The hyperfine ground state of an organic radical with 22 nuclei

A spin 1/2, S₁, has H = Σ A S₁·I (model values, MHz) with 2 × ¹³C (I = 1/2, A = 60), 2 × ¹³C (I = 1/2, A = 30), 6 × ¹⁴N (I = 1, A = 6), 4 × ¹H (I = 1/2, A = −4), 4 × ¹H (I = 1/2, A = −15) and 4 × ¹H (I = 1/2, A = −24). Bound the lowest energy E₀.

Bounds are rounded outwards (lower ones down, upper ones up), term by term in the sums for δ. Errors come from the printed bounds.

E₀ is at least the sum of the minima of H's parts, and for spins a ≤ b a dot product lies between −a(b+1) and ab. Nucleus by nucleus, E₀ ≥ −2×60×(1/2)×(1/2 + 1) − 2×30×(1/2)×(1/2 + 1) − 6×6×(1/2)×(1 + 1) − 4×4×(1/2)×(1/2) − 4×15×(1/2)×(1/2) − 4×24×(1/2)×(1/2) = −214.

Call the groups' total spins S₂ to S₇. A star of bonds has no sign problem, so by Perron–Frobenius the ground state has each at its largest size, K = 2×1/2 = 1 for S₂, 2×1/2 = 1 for S₃, 6×1 = 6 for S₄, 4×1/2 = 2 for S₅, 4×1/2 = 2 for S₆ and 4×1/2 = 2 for S₇. Lieb–Mattis gives its total spin, S = |1 + 1 + 6 − 2 − 2 − 2 − 1/2| = 3/2. The collinear state gives E₀ ≤ −(1/2)×(60×1 + 30×1 + 6×6 + 4×2 + 15×2 + 24×2) = −106, and group by group E₀ ≥ −60×(1/2)×(1 + 1) − 30×(1/2)×(1 + 1) − 6×(1/2)×(6 + 1) − 4×(1/2)×2 − 15×(1/2)×2 − 24×(1/2)×2 = −154.

Slice the couplings into nested layers, each with one coupling to a sum of spins S(…):
  30 S₁·S₂ ≥ −30×(1/2)×(1 + 1) = −30
  24 S₁·S(2,3) ≥ −24×(1/2)×(2 + 1) = −36
  6 S₁·S(2,3,4) ≥ −6×(1/2)×(8 + 1) = −27
  −4 S₁·S₅ ≥ −4×(1/2)×2 = −4
  −15 S₁·S₆ ≥ −15×(1/2)×2 = −15
  −24 S₁·S₇ ≥ −24×(1/2)×2 = −24
So E₀ ≥ −136.

The negative couplings give at least −43, and the positive ones can be treated better. For spin 1/2 and A > 0 the ground state has every group up and the central spin down, mixed with single flip-flops. Its energy is −ΣAK/2 − δ, where the secular equation reads δ = Σ A²K/(2ΣAK + 2δ − A). Here 2ΣAK = 252 and A²K = 60²×1 = 3600, 30²×1 = 900, 6²×6 = 216. The right side falls with δ, so upper and lower bounds alternate, starting from half the largest A:
  δ ≤ 30 gives δ ≥ 3600/252 + 900/282 + 216/306 ≥ 14.28 + 3.19 + 0.7 = 18.17
  δ ≥ 18.17 gives δ ≤ 3600/228.34 + 900/258.34 + 216/282.34 ≤ 15.77 + 3.49 + 0.77 = 20.03
  δ ≤ 20.03 gives δ ≥ 3600/232.06 + 900/262.06 + 216/286.06 ≥ 15.513 + 3.434 + 0.755 = 19.702
  δ ≥ 19.702 gives δ ≤ 3600/231.404 + 900/261.404 + 216/285.404 ≤ 15.558 + 3.443 + 0.757 = 19.758
So E₀ ≥ −43 − (252/4 + 19.758) = −125.758.

From above, couple spins of sizes a and b to c (a ⊗ b → c), step by step. In a coupled state Sᵢ acts as gᵢS(X) (projection theorem), with g = 1 at first. Joining X to Y adds the energy G times the product S(X)·S(Y), where G = Σ A gᵢgⱼ over the bonds between them:
  Align S(1,6,7) to 9/2: g = 1/9 for spin 1/2 and 4/9 for spin 2, inner bonds −15×1 − 24×1 = −39.
  Align S(2,3) to 2: g = 1/2.
  S(1,6,7) with S(2,3), 9/2 ⊗ 2 → 5/2: product (8.75 − 24.75 − 6)/2 = −11, G = 60×(1/9)×(1/2) + 30×(1/9)×(1/2) = 5, energy −55; g scales by (24.75 − 11)/8.75 = 11/7 and −4/7.
  S(1,2,3,6,7) with S₅, 5/2 ⊗ 2 → 9/2: product (24.75 − 8.75 − 6)/2 = 5, G = −4×(11/63) = −44/63, energy −220/63; g scales by (8.75 + 5)/24.75 = 5/9 and 4/9.
  S(1,2,3,5,6,7) with S₄, 9/2 ⊗ 6 → 3/2: product (3.75 − 24.75 − 42)/2 = −31.5, G = 6×(55/567) = 110/189, energy −55/3.
So E₀ ≤ −39 − 55 − 220/63 − 55/3 = −7297/63, with S = 3/2.

Diagonalizing 2174 states certifies −121.32 ≤ E₀ ≤ −121.31 MHz. Measured from the upper end, and relative to the 15.31 that it gains below the collinear state, the errors are 605% for nuclei, 214% for groups, 96.0% for layers, 29% for δ and 36% for the coupled state. At total Sᶻ = 3/2, ⟨Sᶻ⟩ ≈ −0.261 for S₁, 0.554 for S₂, 0.590 for S₃, 4.165 for S₄, −1.198 for S₅, −1.182 for S₆ and −1.169 for S₇, which add up to it apart from rounding.